Temple's bound with a proved gap for a 16-site piece of the square lattice in the Hubbard model

The sites, with one orbital each, lie on a square grid:

 1   2       3   4
 5   6   7   8   9
10  11  12      13
        14  15  16

The 20 nearest-neighbour bonds are 1–2, 3–4, 5–6–7–8–9, 10–11–12, 14–15–16, 1–5, 2–6, 3–8, 4–9, 5–10, 6–11, 7–12, 9–13, 12–14 and 13–16. The Hamiltonian is H = −t Σ hᵢⱼ + U Σ nᵢ↑nᵢ↓, where hᵢⱼ = Σσ (c†ᵢσ cⱼσ + h.c.) hops along a bond. Here t = 1 and U = 8, so energies are in units of t.

With four electrons and total spin 0, this finite lattice model has 5,440 multiplets, with energies E₀ ≤ E₁ ≤ …. We bound E₀ from both sides, using only products of the Hamiltonian with vectors.

Bounds are rounded outwards: lower ones (including Temple's ρ) down, and upper ones (the mean energies) up. Differences and percentages come from the printed numbers.

Temple's inequality says that a state with mean energy m and variance σ² gives E₀ ≥ m − σ²/(ρ − m), provided that m < ρ ≤ E₁. It follows from ⟨(H − E₀)(H − ρ)⟩ ≥ 0. A Ritz value for E₁ is an upper bound, so it can't serve as ρ. But the repulsion is positive, so no level Eⱼ falls as U grows, and at U = 0 all are known. The one-electron levels are ±2.7826, ±2.2524, ±1.7592, ±1.5211, ±1, ±0.7766, ±0.3543 and ±0.2167. Listing their occupations from the lowest up, the free singlets begin:

level | occupations | energy
E₀ | 22 | −10.0700
E₁ | 211 | −9.5768
E₂ | 2101 | −9.3387
E₃ | 202 | −9.0836
E₄ | 121 | −9.0466
E₅ | 2011 | −8.8455

The free E₁ gives ρ = −9.577, but at U = 8 the best trial state has m = −9.0974913, which is above it. So start from E₅ ≥ −8.846 and raise U in steps, with the start and the steps planned from the numerical low spectrum up to the final U. Eⱼ ≥ x means that at most j levels lie below x, so finding i of them in a window under x leaves at most j − i below the window, there and at all larger U. Residuals verify each value to 10⁻⁴ (0.08 s in all, without the planning).

U | known | eigenvalues found below that | conclusion
0.7 | E₅ ≥ −8.846 | −8.8547, −8.8923 | E₃ ≥ −8.893
2.1 | E₃ ≥ −8.893 | −8.9068 | E₂ ≥ −8.907
4.5 | E₂ ≥ −8.907 | −8.9155 | E₁ ≥ −8.916

So ρ = −8.916 is valid at U = 8, whereas such a chain from E₃ or E₄ is estimated to end near −9.10 or −9.07. The trial states are Lanczos vectors grown from the free ground singlet, which has Σ⟨nᵢ↑nᵢ↓⟩ = 0.0050 + 0.0068 + 0.0193 + 0.0218 + 0.0264 + 0.0654 + 0.0213 + 0.0531 + 0.0647 + 0.0083 + 0.0260 + 0.0099 + 0.0082 + 0.0005 + 0.0002 + 0.0011 = 0.3380, and so m ≈ −10.0700 + 8×0.3380. The tridiagonal matrix begins with −7.37, 3.77, 10.41, 3.39, 3.86 on its diagonal and 4.19, 4.88, 9.24, 4.99 beside it. Lehmann's bound is Temple's for the vector of the same Krylov space that makes it highest. Widths are shares of the 1.73 that m gains in all.

Lanczos steps | m ≥ E₀ | σ² | ρ − m | Temple | width | Lehmann | width
0 | −7.365 | 17.6 | −1.551 | no bound | – | no bound | –
1 | −8.767 | 2.40 | −0.149 | no bound | – | no bound | –
2 | −8.902 | 0.642 | −0.014 | no bound | – | no bound | –
3 | −8.98599 | 0.2669 | 0.06999 | −12.8 | 220% | −11.82 | 164%
4 | −9.0134 | 0.152 | 0.0974 | −10.58 | 91% | −9.92 | 52%
6 | −9.052 | 0.0801 | 0.136 | −9.65 | 35% | −9.28 | 13%
8 | −9.076 | 0.0593 | 0.160 | −9.45 | 22% | −9.176 | 5.8%
10 | −9.0887 | 0.0235 | 0.1727 | −9.23 | 8.2% | −9.132 | 2.5%
12 | −9.0938 | 0.00848 | 0.1778 | −9.142 | 2.8% | −9.111 | 0.99%
15 | −9.0964 | 0.00315 | 0.1804 | −9.114 | 1.0% | −9.1016 | 0.30%
20 | −9.09743 | 0.000243 | 0.18143 | −9.0988 | 0.079% | −9.09792 | 0.028%
25 | −9.0974913 | 0.0000087 | 0.1814913 | −9.097540 | 0.0028% | −9.097515 | 0.0014%

Taking E₀ ≈ −9.0974913, after 10 steps the upper bound is off by 0.0088 and Temple's by 0.13. The inequality allows the admixed states to sit at ρ, 0.181 above E₀, while their typical excitation energy σ²/(m − E₀) is 0.0235/0.0088 ≈ 2.7. The numerical E₁ ≈ −8.720 in place of ρ would narrow Temple's last bracket by a factor of 2.08. Temple's last bound is −9.097540, and Lehmann's best gives −9.097515 ≤ E₀ ≤ −9.0974913. This singlet is nondegenerate, with the next at least 0.1814913 higher.